A ladder of bounds on the lowest ¹Σ⁺, ³Σ⁺ and ³Π levels of CHeH⁷⁺ (line, R = 1.5 bohr)

Two electrons move in the continuum around fixed nuclei: He, C and H lie on a line in that order, with spacing R, where R = 1.5. In atomic units Ĥ = h₁ + h₂ + 1/r₁₂, with h = −∇²/2 − 2/r_He − 6/r_C − 1/r_H. Energies omit the nuclear repulsion, 6/1.5 + 12/1.5 + 2/3 ≈ 12.667. The point group is C∞v, of whose rotations about the z axis only multiples of 45° are used to sort the states. In each of the sectors ¹Σ⁺ (totally symmetric), ³Σ⁺ and ³Π (transforming like x), the levels are E₀ ≤ E₁ ≤ …, with each multiplet counted once. Enclose E₀.

Bounds are rounded outwards (lower ones and ρ down, upper ones up). Percentage gaps come from the printed numbers.

The simplest bound unites the centres. With the hydrogen-like g_A = −∇²/2 − 9/r_A, h = (2/9)g_He + (2/3)g_C + (1/9)g_H, so dropping the repulsion and filling each g's shells gives at least −81 for singlets (1s²) and −50.625 for triplets (1s 2s). The states of h below −1.98 are counted by the eigenvalues above 1 of its Birman–Schwinger kernel. Expanding that in 1950 Sturmians, with a bound on the rest, shows that eigenvalue number 31 is at most 0.972, so there are only 30: 10×σ + 6×π + 3×δ + φ. Gaussian orbitals |i⟩ approximate those, and 6×σ + 3×π + δ more allow for correlation. Bounds on their residuals prove h ≥ Σ eᵢ|i⟩⟨i| − 1.98(1 − P), where P projects on all 44. These are the main ones used below, with their radius about the centre of charge, their mean inverse distance from each kind of centre (which shows where they sit) and their e:

orbital | √⟨r²⟩ | ⟨1/r_He⟩ | ⟨1/r_C⟩ | ⟨1/r_H⟩ | e
1σ | 0.333 | 0.67 | 6.00 | 0.67 | −20.002
2σ | 1.02 | 1.42 | 1.26 | 0.46 | −7.159
3σ | 1.11 | 0.50 | 1.49 | 0.98 | −6.410
1π | 0.891 | 0.64 | 1.54 | 0.61 | −6.372
4σ | 1.4 | 1.77 | 1.06 | 0.43 | −5.206
5σ | 1.8 | 0.48 | 0.83 | 1.31 | −3.971
2π | 1.6 | 0.79 | 0.77 | 0.50 | −3.893
3π | 1.9 | 0.45 | 0.77 | 0.58 | −3.384
4π | 2.2 | 0.59 | 0.54 | 0.51 | −2.582

¹Σ⁺ has 16·17/2 (σ⊗σ) + 9·10/2 (π⊗π) + 4·5/2 (δ⊗δ) + 1·2/2 (φ⊗φ) = 192 configurations. ³Σ⁺ has 16·15/2 (σ⊗σ) + 9·8/2 (π⊗π) + 4·3/2 (δ⊗δ) = 162 configurations. ³Π has 16·9 (σ⊗π) + 9·4 (π⊗δ) + 4·1 (δ⊗φ) = 184 configurations. Without repulsion a configuration has its bare energy, the sum of its e. A state with an electron outside P is only known to lie above −20.002 − 1.98 = −21.982, a ceiling on every bound from these orbitals. Bazley's projection restores part of the repulsion: by Cauchy–Schwarz, 1/r₁₂ is at least the operator that is (Q r₁₂ Q)⁻¹ on a set Q of configurations and 0 elsewhere, so that replacement lowers every level.

Alone in Q, a configuration is lifted by 1/⟨r₁₂⟩, which is less than its true ⟨1/r₁₂⟩, while the others stay at their bare energies. The lowest few are:

sector | configuration | bare | ⟨r₁₂⟩ | bare + 1/⟨r₁₂⟩ | ⟨1/r₁₂⟩
¹Σ⁺ | (1σ)² | −20.002 − 20.002 = −40.004 | 0.3646 | −37.26 | 3.75
¹Σ⁺ | 1σ 2σ | −20.002 − 7.159 = −27.161 | 1.060 | −26.22 | 1.27
¹Σ⁺ | 1σ 3σ | −20.002 − 6.410 = −26.412 | 0.9658 | −25.38 | 1.45
¹Σ⁺ | 1σ 4σ | −20.002 − 5.206 = −25.208 | 1.370 | −24.48 | 1.05
³Σ⁺ | 1σ 2σ | −20.002 − 7.159 = −27.161 | 1.086 | −26.24 | 1.12
³Σ⁺ | 1σ 3σ | −20.002 − 6.410 = −26.412 | 0.9912 | −25.40 | 1.21
³Σ⁺ | 1σ 4σ | −20.002 − 5.206 = −25.208 | 1.385 | −24.49 | 0.921
³Σ⁺ | 1σ 5σ | −20.002 − 3.971 = −23.973 | 1.588 | −23.34 | 0.785
³Π | 1σ 1π | −20.002 − 6.372 = −26.374 | 0.8738 | −25.23 | 1.38
³Π | 1σ 2π | −20.002 − 3.893 = −23.895 | 1.539 | −23.25 | 0.761
³Π | 1σ 3π | −20.002 − 3.384 = −23.386 | 1.797 | −22.83 | 0.723
³Π | 1σ 4π | −20.002 − 2.582 = −22.584 | 2.092 | −22.11 | 0.541

With Q made of all configurations of the lowest orbitals (19 s in all), each sector's first two levels are bounded as follows:

orbitals | size of Q in ¹Σ⁺ | E₀ ≥ | E₁ ≥ | size of Q in ³Σ⁺ | E₀ ≥ | E₁ ≥ | size of Q in ³Π | E₀ ≥ | E₁ ≥
1 | 1 | −37.262 | −27.161 | 0 | −27.161 | −26.412 | 0 | −26.374 | −23.895
2 | 3 | −37.243 | −26.412 | 1 | −26.412 | −26.240 | 0 | −26.374 | −23.895
3 | 6 | −37.194 | −26.207 | 3 | −26.238 | −25.391 | 0 | −26.374 | −23.895
5 | 7 | −37.189 | −26.206 | 3 | −26.238 | −25.391 | 3 | −25.224 | −23.895
7 | 16 | −37.163 | −26.143 | 10 | −26.187 | −25.372 | 5 | −25.222 | −23.895
12 | 25 | −37.144 | −26.136 | 16 | −26.181 | −25.346 | 14 | −25.213 | −23.386
18 | 47 | −37.135 | −26.131 | 34 | −26.178 | −25.342 | 36 | −25.172 | −23.233
30 | 83 | −37.124 | −26.125 | 63 | −26.172 | −25.331 | 81 | −25.158 | −23.209
36 | 140 | −37.039 | −26.098 | 115 | −26.155 | −25.301 | 122 | −25.119 | −23.201
44 | 192 | −36.674 | −26.062 | 162 | −26.134 | −25.263 | 184 | −25.073 | −23.177

For a normalized ψ of K symmetrized correlated Gaussians, λ = ⟨Ĥ⟩ is an upper bound and r = (Ĥ − λ)ψ is the residual. If λ < ρ ≤ E₁, then (Ĥ − E₀)(Ĥ − ρ) ≥ 0, which gives Temple's E₀ ≥ λ − ‖r‖²/(ρ − λ). Even with half its kinetic energy, h is certified to stay above −42. So with T the electrons' kinetic energy and any s > 0, Ĥ + c ≥ (T + s)/2 for c = 84 + s/2. Dividing the product by Ĥ + c discounts the residual's short wavelengths, and gives the weighted bound E₀ ≥ λ − μ(ρ + c)/(ρ − λ) for a certified μ ≥ 2⟨r|(T + s)⁻¹|r⟩. Both norms are rounded up far enough to cover the rounding of λ.

¹Σ⁺ has ρ = −26.062, s = 20 and c = 94:

K | λ | ‖r‖² | μ | Temple's bound | weighted bound | seconds
2 | −35.649 | 632 | 1.63 | −101.6 | −47.200 | 0.05
4 | −36.221 | 434 | 0.431 | −79.0 | −39.104 | 0.09
8 | −36.390 | 146 | 0.0432 | −50.6 | −36.675 | 0.2
16 | −36.4059 | 66.8 | 0.00364 | −42.87 | −36.4299 | 0.4
32 | −36.40749 | 24.2 | 0.000284 | −38.75 | −36.40936 | 1
64 | −36.407594 | 9.06 | 2.05×10⁻⁵ | −37.284 | −36.407729 | 2.6
128 | −36.4076012 | 6.39 | 1.81×10⁻⁶ | −37.026 | −36.4076131 | 8.4

In the last row ρ − λ = 10.3456012, so the weighted bound subtracts 1.81×10⁻⁶·67.938/10.3456012 ≤ 0.0000119.

³Σ⁺ has ρ = −25.263, s = 20 and c = 94:

K | λ | ‖r‖² | μ | Temple's bound | weighted bound | seconds
4 | −25.829 | 272 | 0.378 | −506.4 | −71.735 | 0.08
8 | −26.007 | 181 | 0.172 | −269.3 | −41.898 | 0.2
16 | −26.101 | 107 | 0.0435 | −153.8 | −29.670 | 0.4
32 | −26.122 | 54.8 | 0.00679 | −90.0 | −26.666 | 0.9
64 | −26.1250 | 21.8 | 0.000620 | −51.5 | −26.1745 | 2.6
128 | −26.12533 | 8.33 | 5.59×10⁻⁵ | −35.79 | −26.12979 | 7.6
256 | −26.125352 | 5.23 | 1.13×10⁻⁵ | −32.20 | −26.126253 | 28

In the last row ρ − λ = 0.862352, so the weighted bound subtracts 1.13×10⁻⁵·68.737/0.862352 ≤ 0.000901.

³Π has ρ = −23.177, s = 20 and c = 94 (its Gaussians also reach ³Φ, which Bazley's bound puts above −21.982):

K | λ | ‖r‖² | μ | Temple's bound | weighted bound | seconds
2 | −24.297 | 365 | 1.25 | −350.2 | −103.341 | 0.06
4 | −24.863 | 264 | 0.347 | −181.5 | −39.440 | 0.1
8 | −25.024 | 143 | 0.0558 | −102.5 | −27.164 | 0.3
16 | −25.053 | 59.5 | 0.0101 | −56.8 | −25.435 | 0.7
32 | −25.0579 | 27.7 | 0.00134 | −39.8 | −25.1084 | 1.6
64 | −25.05848 | 12.8 | 0.000237 | −31.87 | −25.06741 | 4.3
128 | −25.05854 | 5.66 | 8.77×10⁻⁵ | −28.07 | −25.06185 | 12

In the last row ρ − λ = 1.88154, so the weighted bound subtracts 8.77×10⁻⁵·70.823/1.88154 ≤ 0.00331.

Here are the lower bounds together. In brackets is each one's gap to the best upper bound, relative to the ionization energy (the ion's ground energy, from a separate trial function, less this level's upper bound: −20.000 + 36.407 = 16.407 for ¹Σ⁺, −20.000 + 26.125 = 6.125 for ³Σ⁺, −20.000 + 25.058 = 5.058 for ³Π).

method | ¹Σ⁺ | ³Σ⁺ | ³Π
united centres | −81 (272%) | −50.625 (400%) | −50.625 (505%)
bare | −40.004 (22%) | −27.161 (17%) | −26.374 (26%)
Bazley, one configuration | −37.262 (5.2%) | −26.412 (4.7%) | −25.230 (3.4%)
Bazley, 44 orbitals | −36.674 (1.6%) | −26.134 (0.14%) | −25.073 (0.29%)
Temple | −37.026 (3.8%) | −32.20 (99%) | −28.07 (60%)
weighted | −36.4076131 (0.000073%) | −26.126253 (0.015%) | −25.06185 (0.065%)
E₀ ∈ | [−36.4076131, −36.4076012] | [−26.126253, −26.125352] | [−25.06185, −25.05854]

³Σ⁺ − ¹Σ⁺ is in [10.2813482, 10.2822611], and the first row whose bound on ³Σ⁺ proves that order is "bare". ³Π − ¹Σ⁺ is in [11.3457512, 11.3490731], and the first row whose bound on ³Π proves that order is "bare". Adding at least 12.666 for the centres puts ¹Σ⁺ above −23.742, at least 8.605 above separated ground-state C⁴⁺ + He²⁺ + H⁺ (at most −(6 − 5/16)² ≤ −32.347, by a screened 1s² trial function). Adding at least 12.666 for the centres puts ³Σ⁺ above −13.461, at least 6.539 above separated ground-state C⁵⁺ + He⁺ + H⁺ (−18 − 2 = −20). The lowest triplet is ³Σ⁺, as the same methods give ³Π ≥ −25.06185, ³Δ ≥ −22.793 and at least −21.982 in every other sector. The last trial functions have these means, which are not bounds (Σ runs over the electrons, and equivalent centres are averaged):

state | kinetic energy | r₁₂ | 1/r₁₂ | Σ1/r_He | Σ1/r_C | Σ1/r_H
¹Σ⁺ | 32.401 | 0.395 | 3.438 | 1.335 | 11.374 | 1.332
³Σ⁺ | 20.950 | 1.24 | 0.957 | 2.326 | 7.050 | 1.079
³Π | 21.515 | 0.975 | 1.242 | 1.304 | 7.324 | 1.261